A conformal image of the disc, of degree 7

The region is the image of |z| < 1 under f = z + z²/6 + z³/9 + z⁴/12 + z⁵/15 + z⁶/18 + z⁷/21. Bound the lowest eigenvalue λ of the continuum −∇² with a hard wall.

Bounds are rounded outwards (lower ones down, upper ones up). Gaps and percentages come from the printed bounds.

Here f′ = 1 + z/3 + z²/3 + z³/3 + z⁴/3 + z⁵/3 + z⁶/3. As (1 − z)f′ = 1 − 2z/3 − z⁷/3 has a positive real part, f is close-to-convex and so one-to-one (Kaplan). Pulled back to the disc, with z = r exp(iθ), the problem is −∇²ψ = λ|f′|²ψ. The area is π(1 + 1/18 + 1/27 + 1/36 + 1/45 + 1/54 + 1/63) ≤ 1.17699π, so with j = 2.4048255…, Faber–Krahn gives λ ≥ j²/1.17699 ≥ 4.913. The trial state 1 − r² gives λ ≤ 1/(1/6 + 1/216 + 1/540 + 1/1080 + 1/1890 + 1/3024 + 1/4536) ≤ 5.710. The torsion function solves −∇²w₁ = |f′|² term by term:

source | term of w₁ | ∫source×w₁/π
1 | (1 − r²)/4 | 13/96
r²/9 | (1 − r⁴)/144 | 0.00509
r⁴/9 | (1 − r⁶)/324 | 0.00257
r⁶/9 | (1 − r⁸)/576 | 0.00155
r⁸/9 | (1 − r¹⁰)/900 | 0.00104
r¹⁰/9 | (1 − r¹²)/1296 | 0.00075
r¹²/9 | (1 − r¹⁴)/1764 | 0.00056
2r/3 × cos θ | (r − r³)/12 × cos θ | 17/2592
2r³/9 × cos θ | (r − r⁵)/108 × cos θ | 0.00113
2r⁵/9 × cos θ | (r − r⁷)/216 × cos θ | 0.00069
2r⁷/9 × cos θ | (r − r⁹)/360 × cos θ | 0.00047
2r⁹/9 × cos θ | (r − r¹¹)/540 × cos θ | 0.00034
2r¹¹/9 × cos θ | (r − r¹³)/756 × cos θ | 0.00026
2r²/3 × cos 2θ | (r² − r⁴)/18 × cos 2θ | 1/432
2r⁴/9 × cos 2θ | (r² − r⁶)/144 × cos 2θ | 0.00047
2r⁶/9 × cos 2θ | (r² − r⁸)/270 × cos 2θ | 0.00032
2r⁸/9 × cos 2θ | (r² − r¹⁰)/432 × cos 2θ | 0.00023
2r¹⁰/9 × cos 2θ | (r² − r¹²)/630 × cos 2θ | 0.00018
2r³/3 × cos 3θ | (r³ − r⁵)/24 × cos 3θ | 1/960
2r⁵/9 × cos 3θ | (r³ − r⁷)/180 × cos 3θ | 0.00023
2r⁷/9 × cos 3θ | (r³ − r⁹)/324 × cos 3θ | 0.00017
2r⁹/9 × cos 3θ | (r³ − r¹¹)/504 × cos 3θ | 0.00013
2r⁴/3 × cos 4θ | (r⁴ − r⁶)/30 × cos 4θ | 0.00052
2r⁶/9 × cos 4θ | (r⁴ − r⁸)/216 × cos 4θ | 0.00013
2r⁸/9 × cos 4θ | (r⁴ − r¹⁰)/378 × cos 4θ | 0.00010
2r⁵/3 × cos 5θ | (r⁵ − r⁷)/36 × cos 5θ | 0.00028
2r⁷/9 × cos 5θ | (r⁵ − r⁹)/252 × cos 5θ | 0.00007
2r⁶/3 × cos 6θ | (r⁶ − r⁸)/42 × cos 6θ | 1/7056

The last column adds up to m₁ ≤ 0.16276. The disc with the same torsional rigidity πm₁ has a lower level (Kohler-Jobin), so λ ≥ j²/√(8m₁) ≥ 5.0681. Iterate −∇²wₙ₊₁ = |f′|²wₙ exactly, with mₙ = ∫|f′|²wₙ/π and m₀ = area/π. Then wₙ has the energy m₂ₙ₋₁/m₂ₙ, an upper bound, and the variance m₂ₙ₋₂/m₂ₙ − (m₂ₙ₋₁/m₂ₙ)². From below, Payne–Rayner's (∫ψ)² ≥ (4π/λ)∫ψ² gives λ²ⁿ⁺¹ ≥ 4/m₂ₙ, and Temple can use λ₂ ≥ 9.82, twice Faber–Krahn's bound (Krahn–Szegő).

n | m₂ₙ₋₁ | m₂ₙ | variance | Payne–Rayner | Temple | upper | Temple's gap/upper | time so far
1 | 0.16275863 | 0.030140127 | 9.89 | 5.1008 | 3.162 | 5.401 | 41% | 4 ms
2 | 0.0057666972 | 0.0011096696 | 0.155 | 5.1448 | 5.163 | 5.197 | 0.65% | 30 ms
3 | 0.00021377997 | 4.1195744×10⁻⁵ | 0.00695 | 5.1577 | 5.1878 | 5.1894 | 0.031% | 0.1 s

The best mixtures of the first two, three and four iterates put λ in [5.173, 5.191], [5.18884, 5.18898] and [5.188953, 5.188956]. Against the last upper bound, Faber–Krahn is 5.3% too low, and Kohler-Jobin 2.3%.